Confining the equilibrium size of ¹Σ⁺ in two electrons on charges 1, 1/2 and 1/2 (line)

Two electrons move in the continuum around fixed point charges: X(1), X(2) and X(3) lie on a line in that order, with spacing R. In atomic units Ĥ = h₁ + h₂ + 1/r₁₂ + C/R, with h = −∇²/2 − 1/r_X(1) − (1/2)/r_X(2) − (1/2)/r_X(3). Here C/R is the centres' exact repulsion, so C is (1/4)/1 + (1/2)/1 + (1/2)/2 = 1. The point group is C∞v, of whose rotations about the z axis only multiples of 45° are used to sort the states. E(R) is the lowest level in ¹Σ⁺ (totally symmetric). Where is its minimum, with the shape held fixed?

Bounds are rounded outwards (lower ones down, upper ones up), and each chord's constant term comes from its rounded slope. Gaps and percentages come from the printed numbers, and the gaps are rounded up.

At each size, h is replaced by certified lower bounds on its levels, and 1/r₁₂ by the smaller (Q r₁₂ Q)⁻¹ on a set Q of orbital pairs. That is Bazley's lower bound on E, and it also gives a ρ below the next level. A normalized ψ of K correlated Gaussians gives the upper bound λ, with residual r = (Ĥ − λ)ψ. For a shift c that makes Ĥ + c positive, (Ĥ − E)(Ĥ − ρ)/(Ĥ + c) ≥ 0. This weighted form of Temple's inequality puts E within the gap μ(ρ + c)/(ρ − λ) of λ, for a certified μ ≥ ⟨r|(Ĥ + c)⁻¹|r⟩, rounded up far enough to cover the rounding of λ. An uncertified scan with a small basis locates the well and guides the choice of sizes. At R = 1.47, where ρ = −0.532 and c = 2.98:

K | λ | weighted gap
8 | −0.828 | 0.0157·2.448/0.296 ≤ 0.130
16 | −0.8349 | 0.00380·2.448/0.3029 ≤ 0.0308
32 | −0.83633 | 0.000757·2.448/0.30433 ≤ 0.00609
64 | −0.836616 | 8.75×10⁻⁵·2.448/0.304616 ≤ 0.000704
128 | −0.8366477 | 7.78×10⁻⁶·2.448/0.3046477 ≤ 0.0000626
256 | −0.83665045 | 7.67×10⁻⁷·2.448/0.30465045 ≤ 0.00000617

The well's lowest upper bound is U = −0.83665045, at R = 1.47. Other sizes, each with its own c, can do with fewer Gaussians where they lie well above that:

R | Bazley | ρ | K | λ | weighted gap | best lower bound L | seconds
0.4 | 0.0767 | 0.677 | 8 | 0.114 | 0.0161·4.577/0.563 ≤ 0.131 | 0.0767 | 4.8
0.9 | −0.7725 | −0.335 | 32 | −0.75192 | 0.000610·2.894/0.41692 ≤ 0.00424 | −0.75616 | 5.7
1.25 | −0.8498 | −0.478 | 64 | −0.829050 | 8.19×10⁻⁵·2.562/0.351050 ≤ 0.000598 | −0.829648 | 7.9
1.39 | −0.8544 | −0.516 | 128 | −0.8357717 | 7.20×10⁻⁶·2.485/0.3197717 ≤ 0.0000560 | −0.8358277 | 14
1.445 | −0.8512 | −0.526 | 256 | −0.83655825 | 9.15×10⁻⁷·2.462/0.31055825 ≤ 0.00000726 | −0.83656551 | 33
1.462 | −0.8509 | −0.530 | 256 | −0.83663744 | 8.66×10⁻⁷·2.447/0.30663744 ≤ 0.00000692 | −0.83664436 | 34
1.47 | −0.8511 | −0.532 | 256 | −0.83665045 | 7.67×10⁻⁷·2.448/0.30465045 ≤ 0.00000617 | −0.83665662 | 39
1.483 | −0.8511 | −0.534 | 256 | −0.83663982 | 8.34×10⁻⁷·2.452/0.30263982 ≤ 0.00000676 | −0.83664658 | 38
1.496 | −0.8509 | −0.537 | 256 | −0.83659145 | 8.58×10⁻⁷·2.435/0.29959145 ≤ 0.00000698 | −0.83659843 | 31
1.54 | −0.8501 | −0.545 | 256 | −0.83616946 | 9.12×10⁻⁷·2.406/0.29116946 ≤ 0.00000754 | −0.83617700 | 35
1.67 | −0.8468 | −0.568 | 128 | −0.8330357 | 8.58×10⁻⁶·2.354/0.2650357 ≤ 0.0000763 | −0.8331120 | 10
2.05 | −0.8280 | −0.611 | 64 | −0.81517 | 0.000109·2.282/0.20417 ≤ 0.00122 | −0.81639 | 5.6
3.2 | −0.7620 | −0.655 | 16 | −0.7529 | 0.00577·1.983/0.0979 ≤ 0.1169 | −0.7620 | 4.1
6.5 | −0.6841 | −0.647 | 8 | −0.6750 | 0.0113·2.34/0.0280 ≤ 0.9444 | −0.6841 | 4.4

Scaling lengths by R turns R²Ĥ into a kinetic energy plus R times a fixed potential, so R²E is concave and lies above its chords. Between sizes a and b, R²(E − U) is therefore at least its own chord less |U|(R − a)(b − R). Give each size with L > U the reach w = R√((L − U)/|U|), rounded down. By Cauchy–Schwarz, E stays above U between two sizes whose reaches add up to more than the step between them:

R | L − U | w | w + next w, against the step
0.4 | 0.91335045 | 0.417 | 0.696 > 0.5
0.9 | 0.08049045 | 0.279 | 0.393 > 0.35
1.25 | 0.00700245 | 0.114 | 0.1575 > 0.14
1.39 | 0.00082275 | 0.0435 | 0.058 > 0.055
1.445 | 0.00008494 | 0.0145 | 0.01844 > 0.017
1.462 | 0.00000609 | 0.00394 | —
1.47 | −0.00000617 | no reach | —
1.483 | 0.00000387 | 0.00318 | 0.01488 > 0.013
1.496 | 0.00005202 | 0.0117 | 0.0483 > 0.044
1.54 | 0.00047345 | 0.0366 | 0.1446 > 0.13
1.67 | 0.00353845 | 0.108 | 0.427 > 0.38
2.05 | 0.02026045 | 0.319 | 1.274 > 1.15
3.2 | 0.07465045 | 0.955 | 3.725 > 3.3
6.5 | 0.15255045 | 2.77 | —

For small R, uniting the centres and dropping the electrons' repulsion (1s², charge 2) gives E ≥ −4 + 1/R, which is at least −0.67 up to R = 0.3. Its reach there is 0.133, and 0.55 > 0.1 joins it to R = 0.4. Over R ≤ 6.5, then, E is lowest between R = 1.462 and 1.483 (±0.71%), which proves a local minimum. The chords there, rounded down to R²E ≥ 1.80290739 − 2.45635285R and 1.82142297 − 2.46894848R, keep E above −0.8366583 and −0.8366682, so that minimum is in [−0.8366682, −0.83665045]. Reaching R = 6.5 from there costs at least 0.15255045. The minimum is between 0.21165045 and 0.2116682 below separated centres with one 1s electron on a charge 1 and one 1s electron on a charge 1/2 (−1/2 − 1/8 = −0.625), a depth known to ±0.0042%. Other ways of breaking up, or of changing shape, may lie lower. Bazley's bounds alone first exceed U at R = 0.9 and 2.05, going outwards.